Classical Heisenberg spins on the star lattice, with J₁, J₂ and J₅

The infinite star lattice has sites (0,−5), (−5,0), (5,0), (3,1), (1,3), (0,5), repeated with periods (4,4) and (−4,8), with metric R² = x² + xy + y². Each site has a classical unit vector S in three dimensions, and H = Σ J Sᵢ·Sⱼ, counting each pair once, with couplings labelled by symmetry class.

class | R² | example | pairs per site
1 | 3 | (5,0) to (3,1) | 1
2 | 4 | (3,1) to (1,3) | 1/2
5 | 27 | (7,0) to (1,3) | 1

Bound the ground-state energy per site, E₀, for (J₁, J₂, J₅) = (6, 2, 1), (3, −2, 1), (6, −1, 2) and (3, 1, 3).

The Luttinger–Tisza method relaxes |S| = 1 on every site to ⟨|S|²⟩ = 1 on average. The energy is then a quadratic form in Fourier modes, so E₀ ≥ min λ(k), where λ is the lowest eigenvalue of Λ = ½ Σ J e^(ik·r), summed over the separations r from one sublattice to another. Here k·r = ux + vy, and the sublattices are those of (1,3), (3,1), (0,5), (0,−5), (5,0) and (−5,0). The nonzero upper entries are
Λ₁₂ = (1/2)J₂ e^(i(2u−2v))
Λ₁₃ = (1/2)J₁ e^(i(−u+2v)) + (1/2)J₅ e^(i(3u−6v))
Λ₁₆ = (1/2)J₁ e^(i(−2u+v)) + (1/2)J₅ e^(i(6u−3v))
Λ₂₄ = (1/2)J₁ e^(i(u−2v)) + (1/2)J₅ e^(i(−3u+6v))
Λ₂₅ = (1/2)J₁ e^(i(2u−v)) + (1/2)J₅ e^(i(−6u+3v))
Λ₃₄ = (1/2)J₂ e^(2iv)
Λ₃₆ = (1/2)J₁ e^(i(−u−v)) + (1/2)J₅ e^(i(3u+3v))
Λ₄₅ = (1/2)J₁ e^(i(u+v)) + (1/2)J₅ e^(i(−3u−3v))
Λ₅₆ = (1/2)J₂ e^(2iu)

Symmetric points of the zone, with some exact eigenvalues, are:
k₁ = (0°, 0°): (−J₁ − J₂ − J₅)/2 (×2), (J₂ − J₁ − J₅)/2 (×2), (2J₁ − J₂ + 2J₅)/2, (2J₁ + J₂ + 2J₅)/2
k₂ = (30°, 0°): (−J₁ − J₂ − J₅)/2, (J₂ − J₁ − J₅)/2, and four more
k₃ = (30°, 15°): (−J₁ − J₂ − J₅)/2, (J₂ − J₁ − J₅)/2, and four more

For (6, 2, 1), in terms of each class's mean C = ⟨Sᵢ·Sⱼ⟩, the energy per site is E = 6C₁ + C₂ + C₅ ≥ −8. A squared sum of the spins a, b, c, … of a cluster is never negative, and averaging it over the cluster's symmetry images constrains these means. Brackets give the classes of its pairs.
On the equilateral triangle a (4,−1), b (5,0), c (3,1) [all pairs in class 1], ⟨|a + b + c|²⟩ = 3 + 6C₁, so L₁ = 1 + 2C₁ ≥ 0.
On the equilateral triangle a (4,−3), b (7,0), c (1,3) [all pairs in class 5], ⟨|a + b + c|²⟩ = 3 + 6C₅, so L₂ = 1 + 2C₅ ≥ 0. So E + 9/2 = 3L₁ + (1/2)L₂ + (1 + C₂) ≥ 0.
In floating point, λ = −9/2, −9/2, −9/2 at the symmetric points. The least found is −9/2, at every k sampled.
Coplanar spins at azimuth k·r + φ on the site at r (one φ for each sublattice), with k = (0°, 0°), φ = (0°, 180°, 120°, −60°, 60°, −120°), all at polar angle 90° (as whenever none is given), have C = (−1/2, −1, −1/2) and E = −9/2. So E₀ = −9/2. Relative to the size of the upper bound, the gaps were 78% (bonds) and 0 (squares). The lower bound used only ⟨|S|²⟩ = 1, so it holds for every mode. The uniform mode has eigenvalue 8, so at magnetization M, E ≥ −9/2 + (25/2)M², and a field h ≥ 25, which adds −hM, saturates the spins.

For (3, −2, 1), E = 3C₁ − C₂ + C₅ ≥ −5. Better, E + 3 = (3/2)L₁ + (1/2)L₂ + (1 − C₂) ≥ 0.
Here λ = −3, −3, −3 at the symmetric points. The least found is −3, at every k sampled.
Coplanar spins with k = (0°, 0°), φ = (0°, 0°, 120°, 120°, −120°, −120°) have C = (−1/2, 1, −1/2) and E = −3. So E₀ = −3. The gaps were 67% (bonds) and 0 (squares).

For (6, −1, 2), E = 6C₁ − (1/2)C₂ + 2C₅ ≥ −17/2. Better, E + 9/2 = 3L₁ + L₂ + (1/2)(1 − C₂) ≥ 0.
Here λ = −9/2, −9/2, −9/2 at the symmetric points. The least found is −9/2, at every k sampled.
Coplanar spins with k = (0°, 0°), φ = (0°, 0°, −120°, −120°, 120°, 120°) have C = (−1/2, 1, −1/2) and E = −9/2. So E₀ = −9/2. The gaps were 89% (bonds) and 0 (squares).

For (3, 1, 3), E = 3C₁ + (1/2)C₂ + 3C₅ ≥ −13/2. Better, E + 7/2 = (3/2)L₁ + (3/2)L₂ + (1/2)(1 + C₂) ≥ 0.
Here λ = −7/2, −7/2, −7/2 at the symmetric points. The least found is −7/2, at every k sampled.
Coplanar spins with k = (0°, 0°), φ = (0°, 180°, −120°, 60°, −60°, 120°) have C = (−1/2, −1, −1/2) and E = −7/2. So E₀ = −7/2. The gaps were 86% (bonds) and 0 (squares).